Hydrogen in a spherical cavity with a harmonic potential: hypervirial bounds

In atomic units, H = −½∇² − 1/r + 2r² acts in the 3D continuum region r < 1.5, with ψ = 0 at r = 1.5. Use moments of the density to locate E, the lowest level with ℓ = 0, and its force on the wall at r = R = 1.5, meaning −∂E/∂R at fixed potential. Levels are counted within that sector.

Bounds, including intermediate ones, are rounded outwards (lower ones down, upper ones up), and the e at which the search starts is rounded down. Gaps come from the printed numbers.

With r = 1.5x and e = 4.5E, u = r × (radial function) obeys −u″ + Qu = eu, where Q = −3/x + (81/4)x². Let ∫u² dx = 1 and w = u′(1)². For g(0) = 0, the commutator with g∂ + ∂g gives ⟨Dg⟩ = g(1)w, where Dg = ½g‴ + 2(e − Q)g′ − Q′g. So
  g = x: w = 2e + 3⟨1/x⟩ − 81⟨x²⟩
  g = x²: w = 4e⟨x⟩ + 9 − (243/2)⟨x³⟩
  g = x³: w = 6e⟨x²⟩ + 3 + 15⟨x⟩ − 162⟨x⁴⟩
  g = x⁴: w = 8e⟨x³⟩ + 12⟨x⟩ + 21⟨x²⟩ − (405/2)⟨x⁵⟩
  g = x⁵: w = 10e⟨x⁴⟩ + 30⟨x²⟩ + 27⟨x³⟩ − 243⟨x⁶⟩
  g = x⁶: w = 12e⟨x⁵⟩ + 60⟨x³⟩ + 33⟨x⁴⟩ − (567/2)⟨x⁷⟩
  g = x⁷: w = 14e⟨x⁶⟩ + 105⟨x⁴⟩ + 39⟨x⁵⟩ − 324⟨x⁸⟩
If Dg > 0 inside and g(1) ≤ 0, the two sides have opposite signs, so no level has that e. Dg is linear in e, so checking two energies excludes all between. The windows below are placed knowing the levels, from local-energy bounds.

The term 2r² is at least 0. Removing the wall at r = 1.5 lowers every level, to the Coulomb level n = 1, so E ≥ −1²/(2·1²) = −0.5000. The search therefore starts at e = −3.

g = 2x − 10x² + 14x³ − 7x⁴ has g(1) = −1 and
  x·Dg = e(4x − 40x² + 84x³ − 56x⁴) + 6 − 48x + 126x² − 309x³ + 1215x⁴ − 2268x⁵ + (2835/2)x⁶.
At e = −3 that is 6 − 60x + 246x² − 561x³ + 1383x⁴ − 2268x⁵ + (2835/2)x⁶, which stays above 0.92 on 0 < x < 1, coming closest near x = 0.20.
At e = −1 that is 6 − 52x + 166x² − 393x³ + 1271x⁴ − 2268x⁵ + (2835/2)x⁶, which stays above 0.32 on 0 < x < 1, coming closest near x = 0.24.
This excludes −3 ≤ e ≤ −1.

g = 2x − 13x² + 19x³ − 18x⁵ + 10x⁶ has g(1) = 0 and
  x·Dg = e(4x − 52x² + 114x³ − 180x⁵ + 120x⁶) + 6 − 60x + 285x² − 702x³ + (3387/2)x⁴ − 2748x⁵ + 4374x⁷ − 2835x⁸.
At e = −1 that is 6 − 64x + 337x² − 816x³ + (3387/2)x⁴ − 2568x⁵ − 120x⁶ + 4374x⁷ − 2835x⁸, which stays above 1.6 on 0 < x < 1, coming closest near x = 0.61.
At e = 3 that is 6 − 48x + 129x² − 360x³ + (3387/2)x⁴ − 3288x⁵ + 360x⁶ + 4374x⁷ − 2835x⁸, which stays above 0.14 on 0 < x < 1, coming closest near x = 0.26.
This excludes −1 ≤ e ≤ 3.

g = −282x² + 1756x³ − 4004x⁴ + 4334x⁵ − 2271x⁶ + 467x⁷ has g(1) = 0 and
  x·Dg = e(−1128x² + 10536x³ − 32032x⁴ + 43340x⁵ − 27252x⁶ + 6538x⁷) + 2730x − 21708x² + 45936x³ + 15021x⁴ − 310380x⁵ + 829023x⁶ − 1053162x⁷ + (1287657/2)x⁸ − 151308x⁹.
At e = 11 that is 2730x − 34116x² + 161832x³ − 337331x⁴ + 166360x⁵ + 529251x⁶ − 981244x⁷ + (1287657/2)x⁸ − 151308x⁹, which stays above 0.76x on 0 < x < 1, coming closest near x = 0.45.
At e = 21 that is 2730x − 45396x² + 267192x³ − 657651x⁴ + 599760x⁵ + 256731x⁶ − 915864x⁷ + (1287657/2)x⁸ − 151308x⁹, which stays above 2.6x on 0 < x < 1, coming closest near x = 0.70.
This excludes 11 ≤ e ≤ 21.

Local-energy bounds show that the lowest level is the only one between e = 3 and 11, with the next Δ ≈ 30.3 higher. For each degree of g, linear programs extend chains of excluded windows inwards from those two values until the steps become small, each aimed part of the way to the known level and checked exactly. On what is left, any g with g(1) = 1 puts w between the extremes of Dg.
degree | new windows | e ≥ | e ≤ | gap/Δ | w ≥ | w ≤ | seconds
4 | 0 | 3.0 | 11.0 | 0.26 | 0 | 13 | 0.05
6 | 8 | 4.7 | 11.0 | 0.21 | 1.7 | 10.5 | 0.2
8 | 15 | 6.0 | 7.7 | 0.056 | 5.6 | 7.7 | 0.3
10 | 9 | 6.09 | 7.09 | 0.033 | 6.02 | 6.94 | 0.3
12 | 11 | 6.20 | 6.78 | 0.019 | 6.12 | 6.67 | 0.4
14 | 11 | 6.26 | 6.64 | 0.013 | 6.18 | 6.54 | 0.5
16 | 4 | 6.29 | 6.63 | 0.011 | 6.21 | 6.53 | 0.4
The best of these give 1.397 ≤ E ≤ 1.474, and the force w/(2R³) = w/6.75 lies between 0.920 and 0.968.

The eigenfunction has e ≈ 6.347, ⟨1/x⟩ ≈ 3.200, ⟨x⟩ ≈ 0.4087 and ⟨x²⟩ ≈ 0.1979 (uncertified), so the first relation reads w ≈ 12.694 + 9.600 − 16.030 ≈ 6.26.